Casimir bounds for Ni₁₀ as a Möbius ladder with 5 rungs

All 10 sites are Ni²⁺ (s = 1). H = Σ J Sᵢ·Sⱼ over 15 bonds (model values, cm⁻¹):
J = 20 on 1–6, 2–7, 3–8, 4–9, 5–10
J = 10 on 1–2, 1–10, 2–3, 3–4, 4–5, 5–6, 6–7, 7–8, 8–9, 9–10
Bound E₀, the lowest of its 59,049 energies, by splitting H into solvable pieces.

Bounds, including those in the coupled state's steps, are rounded outwards (lower ones down, upper ones up). Gaps, the slack and its shares come from the printed numbers.

If H is a sum of pieces, E₀ is at least the sum of their lowest eigenvalues. S(A) sums the spins on the sites A, so S(A)² = Σ s(s+1) + 2Σ Sᵢ·Sⱼ. Two such spins of sizes a and b, coupled to c (written a ⊗ b → c), have S(A)·S(B) = [c(c+1) − a(a+1) − b(b+1)]/2. Images are under the 20 symmetries generated by (2 10)(3 9)(4 8)(5 7) and (1 2 3 4 5 6 7 8 9 10).

Minimizing each bond, E₀ ≥ −10×10×1×(1 + 1) − 5×20×1×(1 + 1) = −400. That would need S₁·S(2,6,10) = −3×2 = −6, below its minimum −4.

A star is a site with some of its neighbours. A linear program shares the couplings among stars:
  5 S₁·S(2,6) ≥ −5×1×(2 + 1) = −15 [20 images]
Pairs in several pieces get their full J: 2×5 = 10 on 1–2; 4×5 = 20 on 1–6 (and pairs equivalent by symmetry). So E₀ ≥ −20×15 = −300. Bicliques such as S(1,5)·S(6,10) gain nothing.

Any state's mean energy bounds E₀ from above. A collinear state with 2, 4, 6, 8, 10 down satisfies every bond and gives −5×20 − 10×10 = −200. In a coupled state Sᵢ acts as gᵢS(A) (projection theorem), with g = 1 at first. Joining A to B adds the energy K times the product S(A)·S(B), where K = Σ J gᵢgⱼ over the bonds between them:
  Align S(3,7,9) to 3: g = 1/3.
  Align S(4,6,10) to 3: g = 1/3.
  S(3,7,9) with S₈, 3 ⊗ 1 → 2: product (6 − 12 − 2)/2 = −4, K = 20×(1/3) + 2×10×(1/3) = 40/3, energy −160/3; g scales by (12 − 4)/6 = 4/3 and −1/3.
  S₁ with S(3,7,8,9), 1 ⊗ 2 → 3: product (12 − 2 − 6)/2 = 2, K = 0, energy 0; g scales by (2 + 2)/12 = 1/3 and 2/3.
  S(1,3,7,8,9) with S₂, 3 ⊗ 1 → 2: product (6 − 12 − 2)/2 = −4, K = 10×(1/3) + 10×(8/27) + 20×(8/27) = 110/9, energy −440/9; g scales by (12 − 4)/6 = 4/3 and −1/3.
  S(4,6,10) with S₅, 3 ⊗ 1 → 2: product (6 − 12 − 2)/2 = −4, K = 2×10×(1/3) + 20×(1/3) = 40/3, energy −160/3; g scales by (12 − 4)/6 = 4/3 and −1/3.
  S(1,2,3,7,8,9) with S(4,5,6,10), 2 ⊗ 2 → 0: product (0 − 6 − 6)/2 = −6, K = 20×(4/9)×(4/9) + 10×(4/9)×(4/9) + 3×10×(32/81)×(4/9) + 20×(32/81)×(4/9) = 10720/729, energy < −88.23.
So E₀ ≤ −2×160/3 − 440/9 − 88.23 < −243.78, with S = 0.

method | certified E₀ | relative gap to −264.39
15 bonds | ≥ −400.00 | 51%
+ 40 stars | ≥ −300.00 | 13%
+ 5 bicliques | ≥ −300.00 | 13%
+ mixtures of S(A)², S(B)², S(A)·S(B) (<0.1 s) | ≥ −300.00 | 13%
SDP, ⟨O†O⟩ ≥ 0 for O linear in the spins (5 moments, <0.1 s) | ≥ −400.01 | 51%
SDP, O quadratic (76 moments, <0.1 s) | ≥ −266.39 | 0.76%
collinear | ≤ −200.00 | 24%
coupled | ≤ −243.78 | 7.8%
matrix-product state (51 multiplets kept, S = 0, 0.5 s) | ≤ −264.39 | 0

Uncertified ⟨Sᵢ·Sⱼ⟩, averaged over images, in the matrix-product state (coupled state in brackets): −1.078 (−1.220) on 1–2, −1.566 (−1.218) on 1–6. The last split's slack, −264.39 + 300 = 35.61, divides among its pieces by how far their means in that state (from unrounded correlations) exceed their minima:
piece | mean | minimum | share with images
5 S₁·S(2,6) | −13.22 | −15 | 100%